A particle in a polyiamond of 38 triangles

·· ·· ·· ·· ·· ▲A ·· ▲B ·· ··
·· ·· ▲C ▼D ▲E ▼F ▲G ▼H ▲I ▼J
▼K ▲L ▼M ▲N ▼O ▲P ▼Q ▲R ▼S ▲T
▲U ▼V ▲W ▼X ▲Y ▼Z ▲a ▼b ▲c ▼d
·· ·· ▼e ▲f ▼g ▲h ▼i ▲j ·· ··
·· ·· ·· ·· ·· ▼k ▲l ·· ·· ··

These equilateral triangles of side 1 are joined along their common edges. Bound the lowest eigenvalue λ₁ of the continuum −∇² with hard walls. Then enclose the next levels.

Bounds are rounded outwards (lower ones down, upper ones up), and the tabulated levels μ are rounded down. Gaps and ratios come from the printed bounds.

The area is 19√3/2, so Faber–Krahn gives λ₁ ≥ 1.104. Along the three lattice directions, chord lengths ℓ are at most (5, 5, 5) in Y; (5, 5, 4) in N, P, Q, R, X, Z, a and b; (5, 4, 4) in G and O. Each chord costs at least π²/ℓ², |∇ψ|² is 2/3 of the three squared derivatives' sum, and no triangle, listed or not, has a smaller Σ1/ℓ² than the first, so λ₁ ≥ (2π²/3)(1/25 + 1/25 + 1/25) ≥ 0.7895.

Crouzeix–Raviart functions are linear on each triangle and match only at edge midpoints. Their lowest level μ obeys μu = 16u − 4s, where s sums u over the other edges of an edge's two triangles. By Collatz–Wielandt, the largest s/u for any positive u on the 46 inner edges bounds μ from below:

edge | u | s | s/u ≤
AF | 30 | 53 + 57 = 110 | 3.667
BH | 24 | 52 + 36 = 88 | 3.667
CD | 20 | 33 + 39 = 72 | 3.600
CM | 33 | 20 + 40 + 62 = 122 | 3.697
DE | 39 | 20 + 53 + 71 = 144 | 3.693
EF | 53 | 30 + 39 + 71 + 57 = 197 | 3.717
EO | 71 | 39 + 53 + 81 + 91 = 264 | 3.719
FG | 57 | 30 + 53 + 52 + 75 = 210 | 3.685
GH | 52 | 24 + 57 + 75 + 36 = 192 | 3.693
GQ | 75 | 57 + 52 + 91 + 77 = 277 | 3.694
HI | 36 | 24 + 52 + 20 + 38 = 134 | 3.723
IJ | 20 | 36 + 38 = 74 | 3.700
IS | 38 | 36 + 20 + 56 + 29 = 141 | 3.711
KL | 20 | 40 + 32 = 72 | 3.600
LM | 40 | 33 + 20 + 32 + 62 = 147 | 3.675
LV | 32 | 20 + 40 + 20 + 39 = 119 | 3.719
MN | 62 | 33 + 40 + 81 + 76 = 230 | 3.710
NO | 81 | 71 + 62 + 76 + 91 = 300 | 3.704
NX | 76 | 62 + 81 + 61 + 78 = 282 | 3.711
OP | 91 | 71 + 81 + 91 + 94 = 337 | 3.704
PQ | 91 | 75 + 91 + 94 + 77 = 337 | 3.704
PZ | 94 | 91 + 91 + 86 + 82 = 350 | 3.724
QR | 77 | 75 + 91 + 56 + 64 = 286 | 3.715
RS | 56 | 38 + 77 + 64 + 29 = 208 | 3.715
Rb | 64 | 77 + 56 + 66 + 39 = 238 | 3.719
ST | 29 | 38 + 56 + 12 = 106 | 3.656
Td | 12 | 29 + 14 = 43 | 3.584
UV | 20 | 32 + 39 = 71 | 3.550
VW | 39 | 32 + 20 + 61 + 32 = 145 | 3.718
WX | 61 | 76 + 39 + 32 + 78 = 225 | 3.689
We | 32 | 39 + 61 + 18 = 118 | 3.688
XY | 78 | 76 + 61 + 86 + 66 = 289 | 3.706
YZ | 86 | 94 + 78 + 66 + 82 = 320 | 3.721
Yg | 66 | 78 + 86 + 35 + 46 = 245 | 3.713
Za | 82 | 94 + 86 + 66 + 59 = 305 | 3.720
ab | 66 | 64 + 82 + 59 + 39 = 244 | 3.697
ai | 59 | 82 + 66 + 43 + 28 = 219 | 3.712
bc | 39 | 64 + 66 + 14 = 144 | 3.693
cd | 14 | 12 + 39 = 51 | 3.643
ef | 18 | 32 + 35 = 67 | 3.723
fg | 35 | 66 + 18 + 46 = 130 | 3.715
gh | 46 | 66 + 35 + 43 + 26 = 170 | 3.696
hi | 43 | 59 + 46 + 26 + 28 = 159 | 3.698
hk | 26 | 46 + 43 + 7 = 96 | 3.693
ij | 28 | 59 + 43 = 102 | 3.643
kl | 7 | 26 | 3.715

So μ ≥ 16 − 4×175/47 = 52/47, from PZ. Liu's bound 1/λ₁ ≤ 1/μ + (0.1893h)² allows for what such functions miss on triangles of side h. With h = 1 it gives λ₁ ≥ 1.064. From above, take a continuous piecewise linear ψ with these values on the lattice with h = 1/2, where dots lie on the wall:

                         ·       ·
                       ·   ·   ·   ·
             ·   ·   ·   3   ·   2   ·   ·   ·
           ·   5   7   9   9   8   5   2   ·
 ·   ·   ·   7  12  15  16  14  11   6   ·
   ·   2   7  13  17  19  19  15  10   5   ·
     ·   6  11  17  20  20  17  12   7   3   ·
   ·   2   7  13  17  18  16  11   6   3   ·
 ·   ·   ·   6  11  13  13   9   ·   ·   ·
           ·   4   7   8   6   3   ·
             ·   ·   ·   3   ·   ·   ·
                       ·   0   ·
                         ·   ·   ·

With Σψ² = 6705 and Σψψ′ = 18306 over neighbouring pairs, λ₁ ≤ 32(20115 − 18306)/(20115 + 18306) ≤ 1.507. On finer meshes, the same two methods give:

h | edges | μ | lower | upper | gap/upper | time
1/2 | 206 | 1.308 | 1.292 | 1.495 | 14% | 10 ms
1/4 | 868 | 1.3578 | 1.353 | 1.428 | 5.3% | 20 ms
1/8 | 3560 | 1.3771 | 1.376 | 1.404 | 2.0% | 50 ms
1/16 | 14416 | 1.3846 | 1.384 | 1.396 | 0.86% | 0.9 s (also bounding λ₂ to λ₉)

The finest mesh also proves λ₂ ≥ ρ = 2.97. For a normalized trial state u of energy Λ < ρ and a field σ with div σ = −Λu, let η² = ∫|σ − ∇u|². Lehmann–Goerisch gives 1/λ₁ ≤ 1/Λ + ρη²/(Λ²(ρ − Λ)).

degree | triangles | η² | lower | upper Λ | gap/upper | time
2 | 152 | 0.0203 | 1.366 | 1.4043 | 2.7% | 10 ms
4 | 152 | 0.0050 | 1.3836 | 1.3930 | 0.67% | 20 ms
2 | 344, graded | 0.0028 | 1.3870 | 1.3923 | 0.38% | 20 ms
4 | 536, graded | 2.4×10⁻⁵ | 1.389799 | 1.389845 | 0.0033% | 70 ms

With λ₆ ≥ 7.42 and five trial states of degree 4, the matrix form of the same bound gives:

level | Liu, h = 1/16 | lower | upper | upper over λ₁'s
2 | 2.978 | 2.98684 | 2.98695 | 2.15
3 | 3.878 | 3.89699 | 3.89732 | 2.80
4 | 5.189 | 5.20291 | 5.20307 | 3.74
5 | 6.270 | 6.2997 | 6.3013 | 4.53